Temple and Lehmann bounds for the Cornell potential for bottom–charm mesons in the d wave

In the continuum in three dimensions, H = −0.4∇² + V(r), in GeV and GeV⁻¹, for a reduced mass of 1.25, with V(r) = −0.6/r + 0.2r. Bound the lowest level E with ℓ = 2, using N-term polynomials in r times r³ e^(−r) or in r² times r³ e^(−0.15r²) as reduced radial functions. Errors are relative to the kinetic energy.

Bounds are rounded outwards (lower ones down, upper ones up), and Temple's parameter ρ is rounded down. Errors and the gap come from the printed numbers.

Temple's bound, E ≥ ⟨H⟩ − σ²/(ρ − ⟨H⟩) with σ² = ⟨H²⟩ − ⟨H⟩², follows from (H − E)(H − ρ) ≥ 0. It needs a ρ above ⟨H⟩ and no higher than the rest of this sector's spectrum. Interval arithmetic shows V + 2.4/r² ≥ 2.0764 + 0.0370629/sinh²(0.15r) − 1.94256 sech²(0.15r). That Pöschl–Teller potential, a constant plus 0.4[α²s(s − 1)/sinh²(αr) − α²b(b + 1) sech²(αr)] with α = 0.15, s = 2.59 and b = 14.2, adds 0.4[−α²(b − s − 2n)²] to that constant for n nodes. It therefore has its second level at 2.0764 + 0.4[−(0.15·9.61)²] ≈ 1.2452, so take ρ = 1.24. For reference, node counting gives 0.87664417 < E < 0.87664418, with a kinetic energy near 0.428. The tables give the N-term Ritz upper bound, that state's variance and Temple bound, and Lehmann's lower bound. Brackets give errors from the middle of the node count's interval.

For u = r³ e^(−r), Hu/u = 1.8/r − 0.4 + 0.2r. ⟨1/r⟩ = 1/3 ≈ 0.3333333 and ⟨r⟩ = 7/2 = 3.5, so ⟨H⟩ ≈ 0.900000. The square is 3.24/r² − 1.44/r + 0.88 − 0.16r + 0.04r², so ⟨H²⟩ ≈ 0.43200 − 0.48000 + 0.88000 − 0.56000 + 0.56000 ≈ 0.83200 and σ² ≈ 0.02200. Temple subtracts 0.02200/0.3400 ≈ 0.06471.
With u normalized and ru added, the matrices of 1, H and H² are S ≈ [[1, 3.5], [3.5, 14]], H ≈ [[0.9, 3.2], [3.2, 13.7]] and G ≈ [[0.832, 2.984], [2.984, 13.968]]. From the unrounded entries, Ritz's equation is λ² − 2.228571λ + 1.194286 ≈ 0. Lehmann's bound, the best Temple bound in the span, is the root below ρ of det(G − ρH − λ(H − ρS)), here λ² − 3.21159λ + 2.00319 ≈ 0.
N | Ritz | its σ² | its Temple bound | Lehmann
1 | 0.900 (5.5%) | 0.0220 | 0.835 (9.7%) | 0.835 (9.7%)
2 | 0.8967 (4.7%) | 0.0264 | 0.819 (13%) | 0.847 (6.9%)
3 | 0.8818 (1.2%) | 0.00550 | 0.866 (2.5%) | 0.8735 (0.73%)
4 | 0.87716 (0.12%) | 0.00154 | 0.8729 (0.87%) | 0.8747 (0.45%)
6 | 0.87679 (0.034%) | 0.000317 | 0.87591 (0.17%) | 0.87638 (0.062%)
8 | 0.8766541 (0.0023%) | 0.0000581 | 0.87649 (0.036%) | 0.876575 (0.016%)
At N = 8 (0.1 s), the Ritz state's innermost 1% of probability carries 74% of σ², and its outermost 1% carries 8%. The node count's ρ = 1.255 would take Lehmann's bound to 0.876614 (0.0071%).

For u = r³ e^(−0.15r²), Hu/u = −0.6/r + 0.84 + 0.2r − 0.036r². ⟨1/r⟩ = 8√30/(75√π) ≈ 0.3296207, ⟨r⟩ = 16√30/(15√π) ≈ 3.296207 and ⟨r²⟩ = 35/3 ≈ 11.66667, so ⟨H⟩ ≈ 0.881469. The square is 0.36/r² − 1.008/r + 0.4656 + 0.3792r − 0.02048r² − 0.0144r³ + 0.001296r⁴, so ⟨H²⟩ ≈ 0.0432000 − 0.3322576 + 0.4656000 + 1.2499215 − 0.2389333 − 0.6328717 + 0.2268000 ≈ 0.7814589 and σ² ≈ 0.004471. Temple subtracts 0.004471/0.3585 ≈ 0.01247.
Adding r²u gives S ≈ [[1, 11.6667], [11.6667, 175]], H ≈ [[0.881469, 10.3122], [10.3122, 170.295]] and G ≈ [[0.781459, 9.17479], [9.17479, 171.593]]. From the unrounded entries, Ritz's equation is λ² − 2.158330λ + 1.125493 ≈ 0. Lehmann's is λ² − 2.47636λ + 1.39680 ≈ 0.
N | Ritz | its σ² | its Temple bound | Lehmann
1 | 0.88147 (1.1%) | 0.004471 | 0.8689 (1.8%) | 0.8689 (1.8%)
2 | 0.88142 (1.1%) | 0.00446 | 0.8689 (1.8%) | 0.8690 (1.8%)
3 | 0.87744 (0.19%) | 0.00142 | 0.8735 (0.73%) | 0.8747 (0.45%)
4 | 0.87714 (0.12%) | 0.00104 | 0.8742 (0.57%) | 0.8747 (0.45%)
6 | 0.87677 (0.029%) | 0.000419 | 0.8756 (0.24%) | 0.87577 (0.20%)
8 | 0.876691 (0.011%) | 0.000216 | 0.87609 (0.13%) | 0.87614 (0.12%)
At N = 8 (0.1 s), the Ritz state's innermost 1% of probability carries 65% of σ², and its outermost 1% carries 6%.

With ρ = 1.24, the tables give at best 0.876575 ≤ E ≤ 0.8766541, a gap of 0.018%.